Sturmian bounds for LiH₆⁸⁺ as a piece of the face-centred cubic lattice

Nuclei 1–7, of charges 1, 1, 1, 1, 1, 1, 3, are fixed at (0,0,2), (0,1,1), (0,2,0), (1,1,0), (1,1,2), (2,1,1) and (2,2,2), in units of 0.5/√2. An electron in ℝ³, at distances r₁, …, r₇ from them, has H = −½Δ − 1/r₁ − … − 1/r₆ − 3/r₇ in atomic units. We enclose its ground energy E.

Bounds are rounded outwards (lower ones down, upper ones up), and the ratios Mv/v up for E's lower bound and down for its upper one. Gaps and percentages of −E come from the printed bounds.

The point group is C₁, and no two sites are equivalent. The table gives the distances Rᵢⱼ, the potential of the other charges Zⱼ, and ⟨H⟩ (rounded up) in each nucleus's own 1s orbital. Distances, overlaps and matrices are shown rounded, but used unrounded.
site | to 1 | to 2 | to 3 | to 4 | to 5 | to 6 | to 7 | Σ Zⱼ/Rᵢⱼ | 1s energy
1 | 0 | 0.5 | 1 | 0.866 | 0.5 | 0.866 | 1 | 10.3 | −6.75
2 | 0.5 | 0 | 0.5 | 0.5 | 0.5 | 0.707 | 0.866 | 12.9 | −7.23
3 | 1 | 0.5 | 0 | 0.5 | 0.866 | 0.866 | 1 | 10.3 | −6.75
4 | 0.866 | 0.5 | 0.5 | 0 | 0.707 | 0.5 | 0.866 | 12.0 | −7.11
5 | 0.5 | 0.5 | 0.866 | 0.707 | 0 | 0.5 | 0.5 | 14.6 | −7.47
6 | 0.866 | 0.707 | 0.866 | 0.5 | 0.5 | 0 | 0.5 | 13.7 | −7.35
7 | 1 | 0.866 | 1 | 0.866 | 0.5 | 0.5 | 0 | 8.31 | −12.2
Site 7 gives E ≤ −12.2, and merging all 9 units of charge gives E ≥ −40.5.

In the inner product of −½Δ + k²/2, k/rᵢ = Σₙ Pᵢₙ/n, where Pᵢₙ projects on the n² Sturmians of shell n about site i (hydrogen orbitals, all with exponent k). So H ≥ −k²/2 exactly when K = Σ ZᵢPᵢₙ/n is at most k (Birman–Schwinger). Past shell N, replacing 1/n by 1/(N+1) raises K and gives a lower bound on E, while replacing it by 0 gives an upper bound. As Σₙ Pᵢₙ = 1, either leaves a finite matrix.

For N = 1, K ≤ 4.5 + ½Σ ZᵢPᵢ₁, and that sum's nonzero eigenvalues are those of Mᵢⱼ = S(Rᵢⱼ)Zⱼ, with the overlap S(R) = (1+kR)e^(−kR). For a positive v, the top one lies between the least and greatest (Mv)ᵢ/vᵢ (Collatz–Wielandt). At k = 6.2, S(0.5) = 0.185, S(0.707) = 0.067, S(0.866) = 0.030 and S(1) = 0.015. Here are M and a v:
M | 1 | 2 | 3 | 4 | 5 | 6 | 7 | v | Mv/v
1 | 1 | 0.185 | 0.015 | 0.030 | 0.185 | 0.030 | 0.044 | 1 | 1.532
2 | 0.185 | 1 | 0.185 | 0.185 | 0.185 | 0.067 | 0.089 | 1 | 1.984
3 | 0.015 | 0.185 | 1 | 0.185 | 0.030 | 0.030 | 0.044 | 1 | 1.532
4 | 0.030 | 0.185 | 0.185 | 1 | 0.067 | 0.185 | 0.089 | 1 | 1.829
5 | 0.185 | 0.185 | 0.030 | 0.067 | 1 | 0.185 | 0.554 | 1 | 2.760
6 | 0.030 | 0.067 | 0.030 | 0.185 | 0.185 | 1 | 0.554 | 1 | 2.605
7 | 0.015 | 0.030 | 0.015 | 0.030 | 0.185 | 0.185 | 3 | 2 | 3.229
So K ≤ 4.5 + 3.229/2 ≤ 6.2, and E ≥ −19.22.
For the upper bound, K ≥ Σ ZᵢPᵢ₁. At k = 3.8, S(0.5) = 0.434, S(0.707) = 0.251, S(0.866) = 0.160 and S(1) = 0.107. Here are M and a v:
M | 1 | 2 | 3 | 4 | 5 | 6 | 7 | v | Mv/v
1 | 1 | 0.434 | 0.107 | 0.160 | 0.434 | 0.160 | 0.322 | 4 | 3.855
2 | 0.434 | 1 | 0.434 | 0.434 | 0.434 | 0.251 | 0.479 | 5 | 4.140
3 | 0.107 | 0.434 | 1 | 0.434 | 0.160 | 0.160 | 0.322 | 3 | 4.568
4 | 0.160 | 0.434 | 0.434 | 1 | 0.251 | 0.434 | 0.479 | 5 | 3.884
5 | 0.434 | 0.434 | 0.160 | 0.251 | 1 | 0.434 | 1.301 | 8 | 3.873
6 | 0.160 | 0.251 | 0.160 | 0.434 | 0.434 | 1 | 1.301 | 7 | 4.189
7 | 0.107 | 0.160 | 0.107 | 0.160 | 0.434 | 0.434 | 3 | 11 | 3.804
So K reaches 3.804 ≥ 3.8, and E ≤ −7.22.

More shells, with k tuned, give these bounds in interval arithmetic.
N | functions | tail 9/(N+1) | lower | upper | gap/(−E) | time
1 | 7 | 9/2 | −18.5 | −7.4 | 82% | 20 ms
2 | 35 | 3 | −14.6 | −11.0 | 27% | 20 ms
3 | 98 | 9/4 | −13.83 | −12.87 | 7.1% | 30 ms
4 | 210 | 9/5 | −13.68 | −13.32 | 2.7% | 60 ms
6 | 637 | 9/7 | −13.60 | −13.48 | 0.89% | 0.3 s
8 | 1428 | 1 | −13.573 | −13.522 | 0.38% | 1.9 s
9 | 1995 | 9/10 | −13.569 | −13.530 | 0.29% | 4.8 s
From N = 6 to 9 the gap falls like N^−2.8. The upper bound passes site 7's −12.2 by N = 3. An uncertified Ritz calculation in 346 Gaussians gives −13.553.

A cut only misprices the weight beyond it. Here, uncertified, are the N = 9 trial state's weights ⟨Pᵢₙ⟩ in percent, the Gaussians' ⟨1/rᵢ⟩ = −∂E/∂Zᵢ, and the same derivative of the N = 2 lower bound.
site | n=1 | 2 | 3 | 4 | 5 | n>5 | ⟨1/rᵢ⟩ | at N=2
1 | 5.9 | 24.6 | 37.2 | 19.7 | 4.9 | 7.7 | 1.33 | 1.58
2 | 15.6 | 35.7 | 30.0 | 10.2 | 3.3 | 5.2 | 1.67 | 1.77
3 | 5.1 | 22.2 | 36.5 | 22.1 | 5.8 | 8.3 | 1.28 | 1.56
4 | 12.7 | 34.9 | 33.1 | 10.7 | 3.3 | 5.3 | 1.60 | 1.73
5 | 38.5 | 46.0 | 11.1 | 1.7 | 0.9 | 1.8 | 2.35 | 2.42
6 | 32.7 | 49.2 | 13.6 | 1.7 | 1.0 | 1.8 | 2.23 | 2.36
7 | 55.6 | 31.1 | 11.1 | 1.6 | 0.3 | 0.3 | 2.71 | 3.79
So ⟨−½Δ⟩ ≈ −13.55 + 1.33 + 1.67 + 1.28 + 1.60 + 2.35 + 2.23 + 3×2.71 ≈ 5.0. Cutting only some sites from 6 shells to 2 drops the lower bound from −13.60 to −13.77 for {3} (1.3% of −E), −13.76 for {1} (1.2%), −13.70 for {2} (0.74%), −13.70 for {4} (0.74%), −13.63 for {5} (0.22%), −13.63 for {6} (0.22%) and −13.63 for {7} (0.22%).

Multiplying every length by t, at N = 6, with the nuclear repulsion U ≥ 49.37/t:
t | E | gap/(−E) | E + U at least
0.25 | [−27.982, −27.951] | 0.11% | 169
0.5 | [−20.394, −20.348] | 0.23% | 78.3
0.75 | [−16.209, −16.137] | 0.45% | 49.6
1 | [−13.60, −13.48] | 0.89% | 35.7
1.25 | [−11.84, −11.66] | 1.5% | 27.6
1.5 | [−10.61, −10.34] | 2.6% | 22.3
2 | [−9.12, −8.55] | 6.7% | 15.5
E rises with t (Lieb–Simon), so each row's lower bound holds out to the next, starting from −40.5 at t = 0. That keeps E + U above Li²⁺'s −4.5 for all t ≤ 2.